Raising a lower bound with T1 and T2 operators, a few at a time: 8 electrons in 6 orbitals of nitric acid with its O1–N bond stretched to 3.40 Å

Nitric acid (HNO₃, SMILES O[N+](=O)[O-], with its heavy atoms numbered from the left), with its O1–N bond stretched from 1.39 to 3.40 Å. It lies in the xy plane. Bond lengths in Å: N–O3 1.19; N–O4 1.17. We keep 8 electrons in 6 localized RHF/6-31G orbitals, and freeze the other 24. Filled in the mean field: 1 = σ(O1–N), 2 = πz(N–O4), 3 = p(O3), 4 = pz(O1). Empty: 5 = πz*(O3–N–O4), 6 = p(O1) + sp(N) + p(O3) + p(O4).

Let a_p and b_p remove an up and a down electron from orbital p, and E_pq = a_p†a_q + b_p†b_q. Then H = Σ h_pq E_pq + ½ Σ (pq|rs) (E_pq E_rs − δ_qr E_ps) is defined by these rounded integrals, with h_pq = h_qp and (pq|rs) = (qp|rs) = (rs|pq). Any others are set to zero. That can drop small repulsion integrals, apart from their mean field, which we add to h. With that and the rounding, this H is only a model of the active space. Energies are in millihartree.
h11 = −3190, h22 = −2815, h33 = −2751, h44 = −2532, h55 = −2742, h66 = −2764, h13 = 107, h16 = −131, h24 = −1, h25 = 216, h36 = 68, h45 = −2
(11|11) = 592, (11|22) = 357, (11|33) = 311, (11|44) = 287, (11|55) = 459, (11|66) = 407, (22|22) = 634, (22|33) = 271, (22|44) = 135, (22|55) = 495, (22|66) = 306, (33|33) = 657, (33|44) = 182, (33|55) = 415, (33|66) = 316, (44|44) = 788, (44|55) = 142, (44|66) = 420, (55|55) = 568, (55|66) = 340, (66|66) = 412
(12|12) = 17, (13|13) = 23, (14|14) = 8, (15|15) = 44, (16|16) = 164, (25|25) = 140, (26|26) = 7, (34|34) = 3, (35|35) = 9, (36|36) = 86, (46|46) = 19, (56|56) = 13
(11|13) = −35, (11|16) = 157, (11|25) = −96, (11|36) = −25, (22|13) = −28, (22|16) = 92, (22|25) = 108, (22|36) = 8, (33|13) = −50, (33|16) = 43, (33|25) = −72, (33|36) = 148, (44|13) = 75, (44|16) = −167, (44|25) = −9, (44|36) = −121, (44|45) = 2, (55|13) = −51, (55|16) = 143, (55|25) = −51, (55|36) = 50, (66|13) = 11, (66|16) = −6, (66|25) = −24, (66|36) = −38
(12|15) = −27, (12|26) = 5, (12|56) = −12, (13|16) = −52, (13|25) = 16, (13|36) = −31, (14|34) = 5, (14|46) = −12, (15|26) = −10, (15|56) = 18, (16|25) = −48, (16|36) = 38, (23|35) = −2, (25|36) = −16, (26|56) = −3, (34|46) = −8, (35|56) = 2

E₀ is the lowest energy of this finite-basis H for 8 electrons with total spin 0. ⟨H⟩ is linear in the moments γ_pq = ⟨E_pq⟩ and Γ(pq|rs) = ⟨E_pq E_rs⟩ − δ_qr γ_ps, the spin-free one- and two-electron reduced density matrices (RDMs). As H is real, we can take the state to be real, with γ_pq = γ_qp and Γ(pq|rs) = Γ(rs|pq) = Γ(qp|sr). Minimizing ⟨H⟩ over all values of the moments that meet a chosen set of necessary conditions is a semidefinite program, and gives a lower bound (the variational 2-RDM method, or bootstrap).

Our operators are the excitations E_pq, the triplet excitations M_pq = √6 b_p†a_q, the singlet pairs S_pq = b_q a_p + b_p a_q, the triplet pairs T_pq = √6 a_q a_p, the hole pairs S† and T†, and c_p = √2 a_p and c†. The square roots only clear fractions. Averaging a state over all directions of its spin leaves γ and Γ unchanged, so we always do so, for trial states too. Then γ and Γ determine the averages of our operators' products, through ⟨a_p†a_q⟩ = γ_pq/2, ⟨a_p†b_r†b_s a_q⟩ = [2Γ(pq|rs) + Γ(ps|rq)]/6 and ⟨a_p†a_r†a_s a_q⟩ = [Γ(pq|rs) − Γ(ps|rq)]/6, and the same with a and b exchanged.

The N-representability conditions that we impose are:
- Sum rules, two for the number of electrons and one for the total spin: Σ γ_pp = 8, Σ_r Γ(pq|rr) = 7γ_pq and Σ_r Γ(pr|rq) = −2γ_pq.
- The square O†O has ⟨O†O⟩ ≥ 0 for every real combination O of the operators in a chosen basis, so that their moment matrix ⟨A†B⟩ is positive semidefinite. It has a block for each type of operator, and the constant 1 counts as type E. Complete blocks give the P (S, T), Q (S†, T†) and G (E, M) conditions.

For a cubic operator O, the three-body terms cancel in the anticommutator {O†, O} = O†O + OO†, which we take as its square. So ⟨{O†, O}⟩ ≥ 0 is one more condition on the same moments (Erdahl). Cubic operators in the basis get blocks of their own, with entries ⟨{A†, B}⟩. The blocks Ec and Ma hold the products E_pq c_r (spin 1/2) and M_pq a_r (spin 3/2), and if complete they give the T2 condition. Sc and Ta hold S_pq c_r (spin 1/2) and T_pq a_r (spin 3/2), and give T1. Not all are independent, as S_pq c_r + S_qr c_p + S_rp c_q = 0. As in the T2′ condition, block Ec can also take linear operators L′ and L″, through ⟨(O + L′)†(O + L′) + (O + L″)(O + L″)†⟩ ≥ 0. We still write this as ⟨{O†, O}⟩, counting L′ and L″ among O's terms and marking them, as in c1′ and c1″.

This H is small enough to diagonalize, so we do that first. To make a trial state, we take the main kets of the exact lowest state, and optimize and round their amplitudes. This trial state, which we don't normalize, gives an upper bound. In its kets, pq creates the singlet pair a_p†b_q† + a_q†b_p†, and pp creates a_p†b_p†.
ψ = 500|11 22 33 46⟩ + 275|14 22 33 66⟩ + 252|11 22 34 66⟩ − 84|11 33 46 55⟩ − 66|14 25 33 66⟩ − 62|11 25 33 46⟩ − 52|11 34 55 66⟩ − 51|14 33 55 66⟩ − 40|11 25 34 66⟩ − 33|15 24 33 66⟩ − 30|11 24 33 56⟩ − 11|11 24 35 66⟩ − 11|22 33 46 55⟩ − 9|22 34 55 66⟩ + 6|14 22 33 55⟩ + 4|16 22 34 55⟩
Its energy is U ≈ −13986.958. The orbitals hold 1.80, 1.90, 1.83, 1.00, 0.10 and 1.37 electrons. By the gap we mean U minus the lower bound, and by a gain or loss a rise or fall of the lower bound. We also use E₀ to judge our progress and decide when to stop.

We start with every linear and quadratic operator in the basis. The bound is then −13991.88.

At each step we look for single operators or small groups that would rule out the current minimizer, and shortlist them, mainly by cheap estimates that use ψ. We try each candidate by solving again, and keep the one that raises the bound most per operator. Those that we show or work through are picked afterwards: the winner, and a sample that favours large gains and violations. Choices are made before rounding, and ties or very near ties are broken arbitrarily. Gains, losses and computed bounds follow from the rounded gaps, so a very small gain or loss shows as zero. Moments, matrix entries, weights and other diagnostics are each rounded from unrounded values, so they can disagree in the last digits, or show as zero when small. Numbers are computed in floating point unless they are called proved. Proved bounds are rounded outwards, and the windows between them come from the printed numbers. By the minimizer we mean the optimal moments, taken near their analytic centre if they aren't unique.

In tables, O combines the new operators, and perhaps some already in the basis, so that its square has a negative average at the minimizer.

Step 1, showing only what we keep:
step | gap | add | O | ⟨{O†, O}⟩ | in ψ | gain
1 | 4.92 | M22a4, M54a5 | M54a5 − 0.4 M22a4 | −0.031 | 0.0038 | 0.48

Step 2. The gap is 4.44. We try 48 candidates, and show 6.
The off-diagonal moments that lower the minimizer's energy most, relative to ψ, are Γ(11|25) = −0.289 (−0.307 in ψ; coefficient −192 in ⟨H⟩, counting every term with this moment), Γ(16|25) = 0.136 (0.107 in ψ; coefficient −96 in ⟨H⟩) and Γ(25|25) = −0.348 (−0.332 in ψ; coefficient 140 in ⟨H⟩).
Gains from some candidates: E42c5 → 0.02; M14a6 → 0.06; M14a6, M24a5 and M52a4 → 0.40; M14a6 and M52a4 → 0.27; M34a6 → 0.02; S22c4, S24c5 and S45c2 → 0.18.
A larger group can help where its members can't. So when progress is slow, we may also add many of a block's operators at once, and repeatedly drop those that the certificate needs least. Of the groups along the way that are small enough for one step (never over 14) and keep over 15% of the gain that the pruning starts with, we take the one that gains most per operator. Blocks that are hardly violated or lack fewer than four operators are left out. A dash means that the operators added gain too little to be worth pruning, or that pruning left no such group. In blocks Ec, Ma and Sc the pruning starts from only 64 of the missing operators.
block | lowest eigenvalue if complete | missing operators | gain from all | group left by pruning | its gain | per operator
Ec | −0.078 | 228 | 4.30 | E11c5, E22c5, E33c5, E42c4, E52c2, E63c5, E66c2, E66c5, c5″ | 1.40 | 0.16
Ma | −0.073 | 88 | 2.28 | M12a5, M22a6, M23a5, M41a2, M41a4, M41a5, M42a3, M42a6, M43a4, M43a5, M44a6, M45a6, M51a2, M51a5 | 0.99 | 0.071
Sc | −0.061 | 90 | 2.45 | S12c5, S22c1, S23c5, S55c3, S56c2 | 0.47 | 0.094
We keep E11c5, E22c5, E33c5, E42c4, E52c2, E63c5, E66c2, E66c5 and c5″.

Step 3, showing only what we keep:
step | gap | add | O | ⟨{O†, O}⟩ | in ψ | gain
3 | 3.04 | E63c2 | (no short one found with round coefficients and a sizeable violation) | – | – | 0.23

The dual solution is a certificate: it writes ⟨H⟩ as the bound plus nonnegative terms, such as weighted squares. A term's slack is its value in ψ, so the slacks add up to the gap and show where the bound, or ψ, falls short. In a tight certificate, an operator's square can therefore have a large weight only if the operator nearly annihilates ψ. A certificate's split into squares isn't unique, so squares that we quote in different places can come from different splits.

Step 4. The gap is 2.811. We try 50 candidates, and show 6.
Terms with most slack, taking at most one from each block: the square of E55 + 0.98 E22 + 0.7 E33 − 4.67 + … with weight 426 has 0.5; the square of c5″ − 0.38 E11c5 − 0.35 E33c5 + 0.3 E22c5 + … with weight 74 has 0.5; the square of S11† + 0.71 S16† + 0.51 S33† − 0.44 S13† + … with weight 56 has 0.28.
Off the diagonal, the energy is lowered most by Γ(16|25) = 0.132 (0.107 in ψ; coefficient −96 in ⟨H⟩), Γ(11|25) = −0.297 (−0.307 in ψ; coefficient −192 in ⟨H⟩) and Γ(15|15) = −0.068 (−0.037 in ψ; coefficient 44 in ⟨H⟩).
Gains from some candidates: E15c6, E25c2, E65c1 and c2″ → 0.306; E22c2 → 0.049; E62c1 → 0.069; M13a4 and M52a4 → 0.082; S11c2, S36c2 and S55c2 → 0.034; S11c2 and S55c2 → 0.018.
We again add many operators at once and prune them. In blocks Ec, Ma and Sc the pruning starts from only 64 of the missing operators.
block | lowest eigenvalue if complete | missing operators | gain from all | group left by pruning | its gain | per operator
Ec | −0.047 | 218 | 2.675 | E11c2, E12c1, E15c1, E16c2, E22c2, E25c2, E32c3, E33c2, E62c6 | 0.843 | 0.094
Ma | −0.032 | 88 | 1.008 | M11a4, M11a6, M12a5, M14a6, M21a5, M22a6, M24a5, M25a6, M43a4, M44a6, M51a5, M52a4, M61a3, M61a6 | 0.499 | 0.036
Sc | −0.045 | 90 | 1.009 | S11c2, S12c5, S15c2, S22c1, S22c6, S23c5, S26c5, S35c2, S36c2, S55c2, S55c3, S56c2 | 0.482 | 0.040
We keep E11c2, E12c1, E15c1, E16c2, E22c2, E25c2, E32c3, E33c2 and E62c6.

If a square averages to −v at the minimizer, forcing it up to zero should raise the bound by about kv²/2, where k is its stiffness. A new operator often gains more than that, since it allows other squares too. One extra solve gives the stiffness of every square: 1/k = gᵀ(∇²Φ)⁻¹g, where g is the gradient of that average with respect to the independent moments, and Φ = −μ Σ log det is the interior-point solver's barrier, summed over the blocks and scalar inequalities, at the central path's point with μ = gap/200.

Step 5. The gap is 1.968. We try 29 candidates, and show 7.
Slack in each block or other part of the certificate, leaving out any that rounds to zero: E 0.58, M 0.19, S 0.10, S† 0.57, T† 0.05, Ec 0.47, Ma 0.01.
Terms with most slack: the square of E55 + 0.92 E22 + 0.73 E33 − 4.77 + … with weight 380 has 0.40; the square of E22c2 − 0.98 c5″ + 0.79 E25c2 + 0.45 E42c4 + … with weight 30 has 0.25; the square of S14† − 0.71 S46† + 0.3 S34† + … with weight 30 has 0.24.
The minimizer has Γ(44|55) = 0.110 (0.096 in ψ) and Γ(12|23) = 0.174 (0.178 in ψ; coefficient 0 in ⟨H⟩). For A = M54a5, B = M13a4, C = M31a4 and D = M22a4,
⟨{A†, A}⟩ = 3γ55 − Γ(44|55) − 2Γ(45|54) − 3Γ(55|55) = 0.044
⟨{A†, B}⟩ = Γ(13|55) + 2Γ(15|53) = −0.0140, ⟨{B†, B}⟩ = 3γ11 − 2Γ(11|33) − 2Γ(11|44) − Γ(13|31) − Γ(14|41) + Γ(33|44) − Γ(34|43) = 0.012
⟨{A†, C}⟩ = Γ(13|55) + 2Γ(15|53) = −0.0140, ⟨{B†, C}⟩ = −3Γ(13|13) = −0.006, ⟨{C†, C}⟩ = 3γ33 − 2Γ(11|33) + Γ(11|44) − Γ(13|31) − Γ(14|41) − 2Γ(33|44) − Γ(34|43) = 0.011
⟨{A†, D}⟩ = Γ(22|55) + 2Γ(25|52) = 0.081, ⟨{B†, D}⟩ = −2Γ(12|23) − Γ(13|22) = −0.015, ⟨{C†, D}⟩ = −2Γ(12|23) − Γ(13|22) = −0.015, ⟨{D†, D}⟩ = 3γ22 − 3Γ(22|22) − Γ(22|44) − 2Γ(24|42) = 0.151
So O = A + 0.7B + 0.7C − 0.4D has ⟨{O†, O}⟩ = −0.014, against 0.0031 in ψ.
Adding M13a4 and M31a4 would give the enlarged matrix the lowest eigenvalue −0.0066, whose eigenvector's square has stiffness 1500, which suggests a gain of 0.033. They gain 0.048, and separately they gain 0.026 and 0.024.
Other candidates:
add | lowest eigenvector of the enlarged matrix | eigenvalue −v | eigenvector's square in ψ | k | kv²/2 | gain
E42c5 | 0.8 E42c5 − 0.3 c5″ − 0.2 E22c5 + 0.2 E33c5 + … | −0.0059 | 0.0042 | 270 | 0.005 | 0.003
E45c4 | 0.5 E22c2 + 0.5 E25c2 + 0.3 E12c1 + 0.03 E45c4 + … | −0.00058 | 0.00087 | 410000 | 0.069 | 0.091
E62c1 | 0.5 E22c2 + 0.5 E25c2 + 0.4 E12c1 − 0.07 E62c1 + … | −0.00063 | 0.0012 | 290000 | 0.058 | 0.083
E65c1 | 0.5 E22c2 + 0.5 E25c2 + 0.3 E12c1 − 0.05 E65c1 + … | −0.00064 | 0.0011 | 360000 | 0.074 | 0.097
E65c6 | 0.5 E22c2 + 0.5 E25c2 + 0.3 E12c1 − 0.022 E65c6 + … | −0.00034 | 0.00074 | 910000 | 0.053 | 0.059
S11c2, S36c2, S55c2 | S55c2 − 0.04 S36c2 + 0.04 S11c2 | −0.011 | 0.0070 | 810 | 0.049 | 0.052
We keep E65c1.

Step 6. The gap is 1.871. We try 31 candidates, and show 10.
The minimizer has Γ(44|55) = 0.110 (0.096 in ψ) and Γ(13|55) = −0.0251 (−0.0220 in ψ; coefficient −102 in ⟨H⟩). For A = M54a5, B = M13a4, C = M31a4 and D = M22a4,
⟨{A†, A}⟩ = 3γ55 − Γ(44|55) − 2Γ(45|54) − 3Γ(55|55) = 0.042
⟨{A†, B}⟩ = Γ(13|55) + 2Γ(15|53) = −0.0141, ⟨{B†, B}⟩ = 3γ11 − 2Γ(11|33) − 2Γ(11|44) − Γ(13|31) − Γ(14|41) + Γ(33|44) − Γ(34|43) = 0.012
⟨{A†, C}⟩ = Γ(13|55) + 2Γ(15|53) = −0.0141, ⟨{B†, C}⟩ = −3Γ(13|13) = −0.006, ⟨{C†, C}⟩ = 3γ33 − 2Γ(11|33) + Γ(11|44) − Γ(13|31) − Γ(14|41) − 2Γ(33|44) − Γ(34|43) = 0.011
⟨{A†, D}⟩ = Γ(22|55) + 2Γ(25|52) = 0.080, ⟨{B†, D}⟩ = −2Γ(12|23) − Γ(13|22) = −0.016, ⟨{C†, D}⟩ = −2Γ(12|23) − Γ(13|22) = −0.016, ⟨{D†, D}⟩ = 3γ22 − 3Γ(22|22) − Γ(22|44) − 2Γ(24|42) = 0.153
So O = A + 0.7B + 0.7C − 0.4D has ⟨{O†, O}⟩ = −0.014, against 0.0031 in ψ.
Adding M13a4 and M31a4 would give eigenvalue −0.0066 and stiffness 1500, so we expect 0.033. They gain 0.047, and separately they gain 0.026 and 0.025.
Other candidates:
add | eigenvector | −v | in ψ | k | kv²/2 | gain
E16c5, E36c5, E61c5 | 0.4 E61c5 + 0.4 E63c5 + 0.4 E16c5 + 0.3 E33c5 + … | −0.0079 | 0.0043 | 2300 | 0.072 | 0.283
E16c5, E61c5 | 0.5 E33c5 − 0.4 c5″ + 0.4 E61c5 + 0.3 E16c5 + … | −0.0043 | 0.0044 | 6000 | 0.055 | 0.193
E36c5 | 0.7 c5″ − 0.4 E11c5 − 0.3 E63c5 − 0.2 E36c5 + … | −0.0011 | 0.0026 | 18000 | 0.011 | 0.037
E42c5 | 0.8 E42c5 − 0.2 c5″ − 0.2 E22c5 + 0.2 E33c5 + … | −0.0071 | 0.0042 | 270 | 0.007 | 0.003
E44c2 | 0.7 c5″ − 0.3 E22c2 − 0.3 E11c5 + 0.2 E44c2 + … | −0.00076 | 0.0030 | 79000 | 0.023 | 0.057
E61c5 | 0.7 c5″ − 0.3 E11c5 + 0.3 E22c5 − 0.1 E61c5 + … | −0.00051 | 0.0016 | 130000 | 0.017 | 0.059
E62c1 | 0.5 E22c2 + 0.5 E25c2 + 0.4 E12c1 − 0.05 E62c1 + … | −0.00030 | 0.0011 | 690000 | 0.031 | 0.041
c5′ | 0.8 c5″ − 0.3 E11c5 + 0.3 c5′ − 0.2 E33c5 + … | −0.00027 | 0.00093 | 1000000 | 0.036 | 0.051
S11c2, S16c2, S55c2 | S55c2 + 0.05 S11c2 + 0.05 S16c2 | −0.010 | 0.0029 | 1000 | 0.050 | 0.059
We keep E16c5 and E61c5.

Step 7. The gap is 1.678. We try 29 candidates, and show 7.
The minimizer has Γ(15|51) = −0.094 (−0.089 in ψ; coefficient 44 in ⟨H⟩) and Γ(44|55) = 0.108 (0.096 in ψ). For A = M54a5, B = M11a4 and C = M22a4,
⟨{A†, A}⟩ = 3γ55 − Γ(44|55) − 2Γ(45|54) − 3Γ(55|55) = 0.0420
⟨{A†, B}⟩ = Γ(11|55) + 2Γ(15|51) = −0.0219, ⟨{B†, B}⟩ = 3γ11 − 3Γ(11|11) − Γ(11|44) − 2Γ(14|41) = 0.009
⟨{A†, C}⟩ = Γ(22|55) + 2Γ(25|52) = 0.078, ⟨{B†, C}⟩ = −Γ(11|22) − 2Γ(12|21) = −0.030, ⟨{C†, C}⟩ = 3γ22 − 3Γ(22|22) − Γ(22|44) − 2Γ(24|42) = 0.145
So O = A + 0.8B − 0.4C has ⟨{O†, O}⟩ = −0.0073, against 0.0090 in ψ.
Adding M11a4 would give eigenvalue −0.0039 and stiffness 1600, so we expect 0.012. It gains 0.035.
Other candidates:
add | eigenvector | −v | in ψ | k | kv²/2 | gain
E36c5 | 0.6 c5″ − 0.4 E63c5 − 0.3 E61c5 − 0.2 E36c5 + … | −0.0020 | 0.0025 | 8200 | 0.016 | 0.090
E51c1 | 0.7 c5″ − 0.3 E22c2 − 0.3 E33c5 − 0.05 E51c1 + … | −0.0017 | 0.0019 | 36000 | 0.052 | 0.140
M11a4, M13a4 | 0.7 M54a5 + 0.6 M11a4 + 0.3 M13a4 − 0.2 M22a4 | −0.0061 | 0.0045 | 1200 | 0.022 | 0.050
M31a4 | 0.8 M54a5 − 0.4 M22a4 + 0.4 M31a4 | −0.0021 | 0.00088 | 6000 | 0.013 | 0.029
M42a5 | M42a5 + 0.09 M54a5 − 0.04 M22a4 | −0.0041 | 0.0019 | 2000 | 0.017 | 0.028
M64a6 | 0.8 M54a5 − 0.5 M22a4 + 0.3 M64a6 | −0.0022 | 0.0010 | 7000 | 0.017 | 0.034
We keep E51c1, which takes two electrons from σ(O1–N) and puts one into πz*(O3–N–O4).

Step 8. The gap is 1.538. We try 30 candidates, and show 8.
The minimizer has Γ(15|51) = −0.096 (−0.089 in ψ; coefficient 44 in ⟨H⟩) and Γ(44|55) = 0.108 (0.096 in ψ). For A = M54a5, B = M11a4 and C = M22a4,
⟨{A†, A}⟩ = 3γ55 − Γ(44|55) − 2Γ(45|54) − 3Γ(55|55) = 0.0426
⟨{A†, B}⟩ = Γ(11|55) + 2Γ(15|51) = −0.0227, ⟨{B†, B}⟩ = 3γ11 − 3Γ(11|11) − Γ(11|44) − 2Γ(14|41) = 0.011
⟨{A†, C}⟩ = Γ(22|55) + 2Γ(25|52) = 0.079, ⟨{B†, C}⟩ = −Γ(11|22) − 2Γ(12|21) = −0.031, ⟨{C†, C}⟩ = 3γ22 − 3Γ(22|22) − Γ(22|44) − 2Γ(24|42) = 0.145
So O = A + 0.8B − 0.4C has ⟨{O†, O}⟩ = −0.0068, against 0.0090 in ψ.
Adding M11a4 would give eigenvalue −0.0038 and stiffness 1600, so we expect 0.012. It gains 0.037.
Other candidates:
add | eigenvector | −v | in ψ | k | kv²/2 | gain
E35c6 | 0.5 E22c2 + 0.4 E25c2 + 0.4 E22c5 − 0.012 E35c6 + … | −0.00012 | 0.00043 | 1700000 | 0.012 | 0.025
E56c6 | 0.8 c5″ − 0.3 E33c5 − 0.2 E61c5 + 0.018 E56c6 + … | −0.00021 | 0.0014 | 380000 | 0.008 | 0.022
E62c1 | 0.5 E22c2 − 0.4 c5″ + 0.3 E25c2 − 0.1 E62c1 + … | −0.00071 | 0.0011 | 190000 | 0.048 | 0.096
M11a4, M13a4 | 0.7 M54a5 + 0.5 M11a4 + 0.4 M13a4 − 0.2 M22a4 | −0.0067 | 0.0041 | 1200 | 0.027 | 0.061
M13a4 | 0.8 M54a5 + 0.4 M13a4 − 0.4 M22a4 | −0.0028 | 0.0010 | 6100 | 0.024 | 0.042
M42a5 | M42a5 + 0.08 M54a5 − 0.04 M22a4 | −0.0039 | 0.0019 | 1900 | 0.014 | 0.023
M64a6 | 0.8 M54a5 − 0.5 M22a4 + 0.3 M64a6 | −0.0026 | 0.0010 | 6600 | 0.022 | 0.045
We keep E62c1.

Step 9. The gap is 1.442. We try 31 candidates, and show 8.
Slack by part: E 0.33, M 0.08, S 0.15, S† 0.52, T† 0.03, Ec 0.31, Ma 0.02.
Terms with most slack: the square of S14† − 0.75 S46† + 0.38 S34† + … with weight 32 has 0.27; the square of E55 + 0.93 E22 + 0.76 E11 − 4.82 + … with weight 361 has 0.24.
The minimizer has Γ(15|51) = −0.095 (−0.089 in ψ; coefficient 44 in ⟨H⟩) and Γ(44|55) = 0.107 (0.096 in ψ). For A = M54a5, B = M11a4 and C = M22a4,
⟨{A†, A}⟩ = 3γ55 − Γ(44|55) − 2Γ(45|54) − 3Γ(55|55) = 0.0418
⟨{A†, B}⟩ = Γ(11|55) + 2Γ(15|51) = −0.0217, ⟨{B†, B}⟩ = 3γ11 − 3Γ(11|11) − Γ(11|44) − 2Γ(14|41) = 0.013
⟨{A†, C}⟩ = Γ(22|55) + 2Γ(25|52) = 0.0778, ⟨{B†, C}⟩ = −Γ(11|22) − 2Γ(12|21) = −0.0314, ⟨{C†, C}⟩ = 3γ22 − 3Γ(22|22) − Γ(22|44) − 2Γ(24|42) = 0.145
So O = A + 0.6B − 0.4C has ⟨{O†, O}⟩ = −0.0035, against 0.0058 in ψ.
Adding M11a4 would give eigenvalue −0.0023 and stiffness 2400, so we expect 0.006. It gains 0.023.
Other candidates:
add | eigenvector | −v | in ψ | k | kv²/2 | gain
E35c1 | 0.5 E22c2 + 0.4 E25c2 + 0.4 E12c1 − 0.03 E35c1 + … | −0.00018 | 0.00042 | 1200000 | 0.019 | 0.037
E35c3 | 0.4 E22c2 + 0.4 E25c2 + 0.3 E12c1 − 0.03 E35c3 + … | −0.00019 | 0.00041 | 1100000 | 0.020 | 0.039
E44c5 | 0.7 c5″ − 0.4 E33c5 − 0.3 E61c5 + 0.3 E44c5 + … | −0.0012 | 0.0010 | 30000 | 0.022 | 0.076
c5′ | 0.8 c5″ − 0.3 E33c5 + 0.3 c5′ − 0.2 E61c5 + … | −0.00020 | 0.00052 | 980000 | 0.020 | 0.039
M13a4 | 0.8 M54a5 − 0.4 M22a4 + 0.4 M13a4 | −0.0021 | 0.00081 | 7000 | 0.015 | 0.031
M42a5 | M42a5 + 0.07 M54a5 − 0.03 M22a4 | −0.0034 | 0.0019 | 2100 | 0.012 | 0.021
M64a6 | 0.8 M54a5 − 0.5 M22a4 + 0.3 M64a6 | −0.0021 | 0.00090 | 6600 | 0.015 | 0.031
We keep E44c5, which takes two electrons from pz(O1) and πz*(O3–N–O4) and puts one into pz(O1).

Step 10. The gap is 1.366. We try 30 candidates, and show 6.
The minimizer has Γ(44|55) = 0.106 (0.096 in ψ). For A = M42a5,
⟨{A†, A}⟩ = 3γ44 − 2Γ(22|44) + Γ(22|55) − Γ(24|42) − Γ(25|52) − 2Γ(44|55) − Γ(45|54) = −0.0035
So O = A has ⟨{O†, O}⟩ = −0.0035, against 0.0019 in ψ.
Adding M42a5 would give eigenvalue −0.0035 and stiffness 2200, so we expect 0.013. It gains 0.024.
Other candidates:
add | eigenvector | −v | in ψ | k | kv²/2 | gain
E21c1 | 0.5 c5″ − 0.5 E22c2 − 0.3 E25c2 + 0.07 E21c1 + … | −0.00026 | 0.00074 | 510000 | 0.017 | 0.033
E36c2 | 0.5 c5″ − 0.4 E22c2 − 0.3 E33c5 − 0.2 E36c2 + … | −0.00045 | 0.0012 | 84000 | 0.009 | 0.035
E36c5 | 0.5 E61c5 + 0.4 E63c5 − 0.4 c5″ + 0.3 E36c5 + … | −0.0019 | 0.0019 | 4000 | 0.007 | 0.055
c2′ | 0.6 c5″ − 0.5 c2′ − 0.4 E33c5 − 0.3 E61c5 + … | −0.00053 | 0.00091 | 120000 | 0.017 | 0.040
c2″ | 0.5 c2″ + 0.5 c5″ − 0.3 E61c5 − 0.3 E33c5 + … | −0.00087 | 0.00084 | 79000 | 0.030 | 0.067
We keep c2″.

Step 11. The gap is 1.299. We try 34 candidates, and show 6.
The minimizer has Γ(44|55) = 0.106 (0.096 in ψ) and Γ(22|55) = 0.046 (0.038 in ψ). For A = M54a5, B = M22a4 and C = M13a4,
⟨{A†, A}⟩ = 3γ55 − Γ(44|55) − 2Γ(45|54) − 3Γ(55|55) = 0.0427
⟨{A†, B}⟩ = Γ(22|55) + 2Γ(25|52) = 0.0775, ⟨{B†, B}⟩ = 3γ22 − 3Γ(22|22) − Γ(22|44) − 2Γ(24|42) = 0.141
⟨{A†, C}⟩ = Γ(13|55) + 2Γ(15|53) = −0.0121, ⟨{B†, C}⟩ = −2Γ(12|23) − Γ(13|22) = −0.0134, ⟨{C†, C}⟩ = 3γ11 − 2Γ(11|33) − 2Γ(11|44) − Γ(13|31) − Γ(14|41) + Γ(33|44) − Γ(34|43) = 0.013
So O = A − 0.5B + 0.4C has ⟨{O†, O}⟩ = −0.0018, against 0.0010 in ψ.
Adding M13a4 would give eigenvalue −0.0014 and stiffness 9500, so we expect 0.009. It gains 0.018.
Other candidates:
add | eigenvector | −v | in ψ | k | kv²/2 | gain
E31c2 | 0.5 c2″ − 0.4 E25c2 − 0.4 E22c5 + 0.2 E31c2 + … | −0.00033 | 0.00060 | 74000 | 0.004 | 0.016
E51c6, E55c5, E56c1 | 0.6 E22c5 + 0.5 E55c5 − 0.5 c5″ − 0.3 E44c5 + … | −0.0025 | 0.00088 | 19000 | 0.059 | 0.223
E55c5 | 0.5 E22c5 − 0.5 c5″ + 0.4 E55c5 − 0.3 E44c5 + … | −0.0010 | 0.00052 | 52000 | 0.026 | 0.080
M42a5 | M42a5 + 0.06 M54a5 − 0.03 M22a4 | −0.0046 | 0.0019 | 2500 | 0.026 | 0.045
M64a6 | 0.8 M54a5 − 0.5 M22a4 + 0.2 M64a6 | −0.00095 | 0.00075 | 11000 | 0.005 | 0.010
We keep E55c5, which takes two electrons from πz*(O3–N–O4) and puts one into πz*(O3–N–O4). The new certificate has E55c5 in the square of c2″ − 0.95 E22c5 − 0.65 E25c2 − 0.41 E55c5 + …, with weight 66.

Step 12. The gap is 1.219. We try 31 candidates, and show 9.
add | eigenvector | −v | in ψ | k | kv²/2 | gain
E12c6 | 0.5 c5″ + 0.4 c2″ − 0.4 E22c5 − 0.08 E12c6 + … | −0.00017 | 0.00053 | 990000 | 0.014 | 0.031
E13c5 | 0.5 E22c5 − 0.4 c5″ + 0.4 E55c5 − 0.3 E13c5 + … | −0.00080 | 0.00039 | 120000 | 0.038 | 0.096
E26c6, E51c6, E56c1 | 0.6 E22c5 + 0.5 E55c5 − 0.5 c5″ − 0.2 E44c5 + … | −0.0033 | 0.0024 | 8400 | 0.046 | 0.185
E26c6, E56c6 | 0.5 E22c5 − 0.5 c5″ + 0.3 E25c2 − 0.3 c2″ + … | −0.00085 | 0.0010 | 46000 | 0.017 | 0.069
E51c6, E56c1 | 0.6 E22c5 + 0.5 E55c5 − 0.5 c5″ − 0.3 E44c5 + … | −0.0022 | 0.0015 | 17000 | 0.041 | 0.143
E51c6, E56c1, c5′ | 0.5 E22c5 + 0.5 E55c5 + 0.5 c5′ − 0.3 c5″ + … | −0.0030 | 0.0021 | 10000 | 0.045 | 0.143
E56c6 | 0.7 c5″ − 0.3 E22c5 − 0.3 E33c5 + 0.03 E56c6 + … | −0.00038 | 0.00066 | 150000 | 0.011 | 0.033
M13a4 | 0.8 M54a5 − 0.4 M22a4 + 0.3 M13a4 | −0.0014 | 0.00069 | 12000 | 0.012 | 0.019
M42a5 | M42a5 + 0.09 M54a5 − 0.04 M22a4 | −0.0033 | 0.0019 | 3000 | 0.016 | 0.023
We keep E13c5, which takes two electrons from p(O3) and πz*(O3–N–O4) and puts one into σ(O1–N).

Step 13. The gap is 1.123. We try 32 candidates, and show 9.
add | eigenvector | −v | in ψ | k | kv²/2 | gain
E26c6 | 0.5 E22c5 + 0.5 E25c2 − 0.4 c2″ + 0.09 E26c6 + … | −0.00040 | 0.00091 | 110000 | 0.009 | 0.035
E35c1 | 0.5 E25c2 + 0.4 E22c5 − 0.4 c2″ − 0.04 E35c1 + … | −0.00030 | 0.00042 | 490000 | 0.022 | 0.039
E36c5 | 0.5 E61c5 − 0.4 c5″ + 0.3 E63c5 + 0.2 E36c5 + … | −0.0015 | 0.0013 | 6800 | 0.008 | 0.050
E51c6 | 0.6 E22c5 − 0.4 c2″ − 0.4 c5″ + 0.011 E51c6 + … | −0.00018 | 0.00040 | 910000 | 0.015 | 0.036
E53c6, E56c3, E56c6 | 0.6 E55c5 + 0.5 E22c5 − 0.5 c5″ − 0.2 E44c5 + … | −0.0027 | 0.0026 | 10000 | 0.036 | 0.124
E56c1 | 0.5 c5″ − 0.4 E22c5 + 0.3 c2″ − 0.01 E56c1 + … | −0.00014 | 0.00037 | 960000 | 0.009 | 0.025
M13a4 | 0.8 M54a5 + 0.4 M13a4 − 0.4 M22a4 | −0.0023 | 0.0010 | 7200 | 0.019 | 0.031
M33a4 | 0.8 M54a5 + 0.5 M33a4 − 0.4 M22a4 | −0.0015 | 0.00005 | 2200 | 0.002 | 0.009
M42a5 | M42a5 + 0.1 M54a5 − 0.08 M22a4 | −0.0021 | 0.0019 | 3200 | 0.007 | 0.011
We keep E36c5.

Step 14. The gap is 1.073. We try 32 candidates, and show 10.
Slack by part: E 0.16, M 0.15, S 0.12, S† 0.42, T† 0.02, Ec 0.18, Ma 0.02.
add | eigenvector | −v | in ψ | k | kv²/2 | gain
E12c6 | 0.5 c2″ − 0.4 E22c5 − 0.4 E25c2 − 0.09 E12c6 + … | −0.00017 | 0.00041 | 210000 | 0.003 | 0.019
E31c5 | 0.6 c5″ − 0.4 E61c5 − 0.3 E33c5 + 0.3 E31c5 + … | −0.00050 | 0.0010 | 69000 | 0.009 | 0.041
E35c1 | 0.5 E25c2 − 0.4 c2″ + 0.4 c5″ − 0.04 E35c1 + … | −0.00039 | 0.00049 | 370000 | 0.028 | 0.049
E35c3 | 0.5 E25c2 − 0.4 c2″ + 0.4 E22c5 − 0.04 E35c3 + … | −0.00033 | 0.00041 | 380000 | 0.021 | 0.040
E51c6 | 0.6 E22c5 + 0.4 E55c5 − 0.3 c5″ + 0.014 E51c6 + … | −0.00025 | 0.00060 | 140000 | 0.004 | 0.035
E53c3 | 0.6 c5″ − 0.4 E55c5 − 0.4 E22c5 − 0.024 E53c3 + … | −0.00053 | 0.0015 | 60000 | 0.008 | 0.043
E61c2 | 0.5 c5″ − 0.3 E61c5 + 0.3 E61c2 − 0.3 E33c5 + … | −0.00059 | 0.00084 | 32000 | 0.006 | 0.025
E65c6 | 0.5 c5″ + 0.4 E25c2 − 0.3 c2″ + 0.1 E65c6 + … | −0.00066 | 0.0013 | 69000 | 0.015 | 0.041
M13a4 | 0.8 M54a5 + 0.5 M13a4 − 0.4 M22a4 | −0.0026 | 0.0012 | 6700 | 0.023 | 0.035
M42a5 | M42a5 + 0.1 M54a5 − 0.05 M22a4 | −0.0033 | 0.0019 | 3400 | 0.019 | 0.020
We keep E35c1, which takes two electrons from σ(O1–N) and πz*(O3–N–O4) and puts one into p(O3).

Step 15. The gap is 1.024. We try 32 candidates, and show 8.
add | eigenvector | −v | in ψ | k | kv²/2 | gain
E51c6 | 0.6 E22c5 + 0.5 E55c5 − 0.4 E44c5 + 0.016 E51c6 + … | −0.00037 | 0.0010 | 29000 | 0.002 | 0.033
E53c3 | 0.6 c5″ − 0.5 E55c5 − 0.4 E22c5 − 0.03 E53c3 + … | −0.00064 | 0.0017 | 45000 | 0.009 | 0.046
E61c2 | 0.4 c5″ − 0.3 E61c5 + 0.3 c2″ + 0.3 E61c2 + … | −0.00070 | 0.00084 | 26000 | 0.006 | 0.023
M13a4 | 0.8 M54a5 + 0.4 M13a4 − 0.4 M22a4 | −0.0023 | 0.0011 | 7400 | 0.020 | 0.031
M31a4 | 0.8 M54a5 − 0.4 M22a4 + 0.3 M31a4 | −0.0018 | 0.00078 | 9400 | 0.015 | 0.025
M33a4 | 0.8 M54a5 + 0.5 M33a4 − 0.4 M22a4 | −0.0015 | 0.00009 | 1900 | 0.002 | 0.008
M42a5 | M42a5 + 0.1 M54a5 − 0.05 M22a4 | −0.0030 | 0.0019 | 3400 | 0.015 | 0.019
M42a5, M52a5 | M42a5 + 0.2 M52a5 + 0.1 M54a5 − 0.05 M22a4 | −0.0051 | 0.0035 | 370 | 0.005 | 0.019
We keep E53c3, which takes two electrons from p(O3) and puts one into πz*(O3–N–O4).

Step 16. The gap is 0.978. We try 29 candidates, and show 9.
Terms with most slack: the square of S14† − 0.81 S46† + 0.48 S34† + … with weight 20 has 0.18; the square of c5″ + 0.64 E22c2 + 0.51 c2″ + 0.44 E62c6 + … with weight 96 has 0.11; the square of E55 + 0.87 E11 + 0.81 E22 − 4.71 + … with weight 171 has 0.11.
add | eigenvector | −v | in ψ | k | kv²/2 | gain
E26c6 | 0.5 E22c5 + 0.4 E25c2 − 0.4 c2″ + 0.1 E26c6 + … | −0.00064 | 0.0013 | 34000 | 0.007 | 0.043
E31c5 | 0.6 E61c5 + 0.3 E36c5 − 0.3 E31c5 + 0.3 E33c5 + … | −0.00063 | 0.0013 | 18000 | 0.004 | 0.032
E45c4 | 0.4 c5″ − 0.4 c2″ + 0.4 E25c2 − 0.07 E45c4 + … | −0.00042 | 0.0012 | 72000 | 0.006 | 0.023
E51c6 | 0.5 E22c5 + 0.5 E55c5 − 0.4 c5″ + 0.016 E51c6 + … | −0.00050 | 0.0013 | 22000 | 0.003 | 0.041
E51c6, E56c1 | 0.5 E55c5 − 0.5 c5″ + 0.5 E22c5 − 0.2 E44c5 + … | −0.0032 | 0.0020 | 8700 | 0.045 | 0.112
E56c6 | 0.5 c5″ − 0.5 E55c5 − 0.4 E22c5 + 0.05 E56c6 + … | −0.0015 | 0.0014 | 14000 | 0.016 | 0.047
M13a4 | 0.8 M54a5 + 0.4 M13a4 − 0.4 M22a4 | −0.0026 | 0.0012 | 6900 | 0.023 | 0.034
M31a4 | 0.8 M54a5 − 0.4 M22a4 + 0.4 M31a4 | −0.0021 | 0.00086 | 8100 | 0.018 | 0.028
M42a5 | M42a5 + 0.1 M54a5 − 0.07 M22a4 | −0.0024 | 0.0019 | 3600 | 0.010 | 0.014
We keep E51c6 and E56c1.

Step 17. The gap is 0.866. We try 30 candidates, and show 9.
add | eigenvector | −v | in ψ | k | kv²/2 | gain
E61c2 | 0.5 c5″ + 0.4 c2″ − 0.4 E22c5 + 0.2 E61c2 + … | −0.00023 | 0.00050 | 160000 | 0.004 | 0.018
E65c6 | 0.5 c5″ + 0.4 E25c2 − 0.4 c2″ + 0.08 E65c6 + … | −0.00047 | 0.0010 | 110000 | 0.012 | 0.034
M13a4 | 0.8 M54a5 + 0.5 M13a4 − 0.4 M22a4 | −0.0032 | 0.0014 | 7200 | 0.037 | 0.048
M13a4, M31a4 | 0.7 M54a5 + 0.5 M13a4 + 0.4 M31a4 − 0.3 M22a4 | −0.0066 | 0.0012 | 2600 | 0.057 | 0.067
M31a4 | 0.8 M54a5 + 0.4 M31a4 − 0.4 M22a4 | −0.0026 | 0.0010 | 7800 | 0.026 | 0.041
M33a4 | 0.7 M33a4 + 0.6 M54a5 − 0.3 M22a4 | −0.0039 | 0.00010 | 1500 | 0.011 | 0.028
M34a6 | 0.8 M54a5 − 0.4 M22a4 − 0.3 M34a6 | −0.0012 | 0.00051 | 9500 | 0.007 | 0.017
M42a5 | 0.9 M42a5 + 0.3 M54a5 − 0.2 M22a4 | −0.0011 | 0.0018 | 4400 | 0.003 | 0.005
S44c6 | S44c6 | −0.00080 | 0 | 910 | <0.001 | 0.000
We keep M13a4, which takes two electrons from p(O3) and pz(O1) and puts one into σ(O1–N).

Step 18. The gap is 0.818. We try 30 candidates, and show 9.
add | eigenvector | −v | in ψ | k | kv²/2 | gain
E22c4, E66c4 | 0.7 c5″ − 0.5 E22c5 − 0.4 E55c5 + 0.3 E44c5 + … | −0.00023 | 0.00074 | 54000 | 0.001 | 0.006
E25c5 | 0.5 E22c5 − 0.4 c2″ + 0.3 E55c5 + 0.06 E25c5 + … | −0.00012 | 0.00053 | 200000 | 0.001 | 0.015
E26c6 | 0.6 E22c5 − 0.5 c5″ + 0.4 E55c5 + 0.2 E26c6 + … | −0.0014 | 0.0018 | 7500 | 0.007 | 0.027
E42c5 | 0.5 E42c5 + 0.4 E61c5 − 0.4 c2″ + 0.3 E63c5 + … | −0.0053 | 0.0026 | 78 | 0.001 | 0.003
E54c5 | 0.5 E22c5 + 0.5 E55c5 − 0.3 E63c5 − 0.08 E54c5 + … | −0.0011 | 0.0025 | 1400 | 0.001 | 0.002
E56c6 | 0.5 E55c5 + 0.5 E22c5 − 0.4 c5″ + 0.06 E56c6 + … | −0.0010 | 0.0018 | 12000 | 0.006 | 0.032
E63c4 | 0.6 c5″ − 0.5 E22c5 − 0.4 E55c5 − 0.013 E63c4 + … | −0.00013 | 0.00056 | 170000 | 0.001 | 0.003
M31a4 | 0.8 M54a5 − 0.4 M22a4 + 0.4 M13a4 + 0.3 M31a4 | −0.0014 | 0.00063 | 10000 | 0.010 | 0.019
S44c6 | S44c6 | −0.00069 | 0 | 760 | <0.001 | 0.001
We keep E56c6.

Step 19. The gap is 0.786. We try 36 candidates, and show 7.
Slack by part: E 0.11, M 0.05, S 0.03, S† 0.37, T† 0.01, Ec 0.20, Ma 0.02.
Gains from some candidates: E25c5 → 0.022; E42c5 → 0.002; M11a5, M42a5 and M52a5 → 0.005; M22a5 and M42a5 → 0.002; M31a4 → 0.021; M42a5 and M52a5 → 0.003; S44c6 → 0.000.
We again add many operators at once and prune them. In blocks Ec, Ma and Sc the pruning starts from only 64 of the missing operators.
block | lowest eigenvalue if complete | missing operators | gain from all | group left by pruning | its gain | per operator
Ec | −0.020 | 194 | 0.650 | E44c2, E61c2 | 0.034 | 0.017
Ma | −0.026 | 87 | 0.232 | M12a4, M14a5, M21a4, M23a4, M24a6, M34a5, M42a5, M51a4, M53a4, M54a6, M64a5 | 0.034 | 0.0031
Sc | −0.026 | 90 | 0.064 | – | – | –
We keep E25c5, which takes two electrons from πz*(O3–N–O4) and puts one into πz(N–O4).

Steps 20 to 26, showing only what we keep:
step | gap | add | O | ⟨{O†, O}⟩ | in ψ | gain
20 | 0.764 | M31a4 | M54a5 + 0.5 M13a4 − 0.5 M22a4 + 0.4 M31a4 | −0.0024 | 0.0013 | 0.019
21 | 0.745 | E12c6 | (no short one found with round coefficients and a sizeable violation) | – | – | 0.014
22 | 0.731 | E31c5 | (no short one found with round coefficients and a sizeable violation) | – | – | 0.012
23 | 0.719 | E52c5 | (no short one found with round coefficients and a sizeable violation) | – | – | 0.016
24 | 0.703 | E15c6 | (no short one found with round coefficients and a sizeable violation) | – | – | 0.011
25 | 0.692 | E65c6 | (no short one found with round coefficients and a sizeable violation) | – | – | 0.015
26 | 0.677 | E21c6 | (no short one found with round coefficients and a sizeable violation) | – | – | 0.009

At steps 21 and 26 we also tried adding many operators at once and pruning them, but got no better small group. With 45 operators added, the bound is −13987.626 and the gap is 0.668. We stop here to keep the program small.

To judge what completing one block would gain, we can add up kv²/2 over the negative eigenvectors that it would have at the last minimizer:
block | lowest eigenvalue | Σ kv²/2 | gain
Ec | −0.021 | 0.13 | 0.532
Ma | −0.027 | 0.057 | 0.181
Sc | −0.029 | 0.039 | 0.051
Ta | 0.0003 | 0 | 0.000
Completing every cubic block would leave a gap of 0.136.

To see which of the first 18 choices still matter, we take each out of the final basis in turn:
operators | gain when added | loss if removed now
M22a4, M54a5 | 0.48 | 0.181
E11c5, E22c5, E33c5, E42c4, E52c2, E63c5, E66c2, E66c5, c5″ | 1.40 | 2.203
E63c2 | 0.23 | 0.028
E11c2, E12c1, E15c1, E16c2, E22c2, E25c2, E32c3, E33c2, E62c6 | 0.843 | 0.690
E65c1 | 0.097 | 0.039
E16c5, E61c5 | 0.193 | 0.346
E51c1 | 0.140 | 0.231
E62c1 | 0.096 | 0.038
E44c5 | 0.076 | 0.322
c2″ | 0.067 | 0.070
E55c5 | 0.080 | 0.322
E13c5 | 0.096 | 0.011
E36c5 | 0.050 | 0.083
E35c1 | 0.049 | 0.039
E53c3 | 0.046 | 0.073
E51c6, E56c1 | 0.112 | 0.120
M13a4 | 0.048 | 0.011
E56c6 | 0.032 | 0.030

A cheaper search takes the candidate with the highest score per operator at each step, without trying the others. Let −v be the lowest eigenvalue that the candidate's block would have at the minimizer, and s the average in ψ of that eigenvector's square. To offset the factors √6, we divide the violations in blocks Ma and Ta by 1.5 before comparing them. From the same start, each score picks up to 21 operators, and stops sooner if it finds no candidate that fits. These are its picks, and the gap after each:
By the violation v: E42c5 → 4.72; M44a5 and M52a5 → 4.26; M42a5 → 4.21; M41a5, M43a5 and M45a6 → 4.11; E15c2, E32c5 and E35c2 → 4.02; E65c2 → 3.95; E32c2 → 3.84; E12c5 → 3.66; E15c5 → 3.48; E51c2 → 3.33; E62c5 → 3.27; E65c5 → 3.20; M62a5 → 3.20; M41a2, M42a3 and M42a6 → 2.951.
By the relative violation v/(v + s): E42c5 → 4.72; M42a5 → 4.68; S22c5 → 4.66; S11c5 → 4.56; S16c5 → 4.52; M22a4 and M54a5 → 4.25; M13a4 → 4.22; M31a4 → 4.20; M14a6 → 4.17; M52a4 → 4.00; M24a5 → 3.72; M11a4 → 3.64; E45c2 → 3.60; S11c2 → 3.60; S55c2 → 3.50; S16c2 → 3.37; S24c5 → 3.37; M64a6 → 3.34; S66c2 → 3.28; M63a4 → 3.26.
By their product v²/(v + s): E42c5 → 4.72; M44a5 and M52a5 → 4.26; M42a5 → 4.21; M41a5, M43a5 and M45a6 → 4.11; E15c2, E32c5 and E35c2 → 4.02; E65c2 → 3.95; S22c6, S23c5, S26c5 and S55c3 → 3.75; S15c2 → 3.62; S12c5 → 3.53; S22c3, S55c1 and S56c2 → 3.33; E51c2 → 3.25.
By the estimate kv²/2, capped at gap × v/(v + s): M44a5 and M52a5 → 4.54; E42c5 → 4.26; M65a6 → 4.19; E15c2, E35c2 and E65c2 → 4.07; E51c2 → 4.00; M41a5, M43a5 and M45a6 → 3.86; M11a2, M12a3, M22a5 and M62a6 → 3.55; S12c5, S22c6, S26c5 and S55c1 → 3.46; S35c2 → 3.41; S25c3 → 3.35.
The search above, which also added many operators at once and pruned them, left 1.968 after 21 operators.

The sum-of-squares certificate for the conditions that we chose, rounded to rational numbers and verified in exact arithmetic, proves E₀ ≥ −13987.627. These are some of its main squares:
weight | operator | slack
174 | E55 + 0.89 E11 + 0.81 E22 − 4.79 + … | 0.09
13 | M66 − 0.82 M16 + 0.7 M55 + 0.69 M25 + … | 0.04
240 | c2″ − 0.51 E22c5 + 0.4 E22c2 − 0.32 E55c5 + … | 0.08
77 | c5″ + 0.62 E12c1 + 0.54 E22c2 + 0.49 E25c2 + … | 0.06
14 | M54a5 − 0.53 M22a4 + 0.24 M13a4 + 0.19 M31a4 | 0.01
5.6 | E15c1 − 0.93 E63c5 + 0.82 E22c5 − 0.71 E61c5 + … | 0.03
The operator M66 − 1.8 M16 puts an electron into the combination of orbitals φ6 − 1.8φ1 (where φ_p is orbital p), which already holds 2.00 electrons. So its square averages to only 0.041 in ψ, against 1.9 for M66 alone.
To see why E22c2 and E12c1 go together, note that E22c2|11 22 33 46⟩ = −E12c1|11 22 33 46⟩. So this ket of ψ is annihilated by E22c2 + E12c1. Its square averages to 0.48 in ψ, against 1.9 for E22c2 alone.
Note that (E15c1)†|11 22 33 46⟩ = −0.5 (E22c5)†|11 22 33 46⟩. So this ket of ψ is annihilated by the adjoint of E15c1 + 0.5 E22c5. Its square averages to 0.44 in ψ, against 2.0 for E15c1 alone.

With the trial state, we have proved −13987.627 ≤ E₀ ≤ −13986.958, a window of 0.669. Our earlier diagonalization gave E₀ ≈ −13987.034, so the lower bound is off by 0.593 and the upper by 0.076.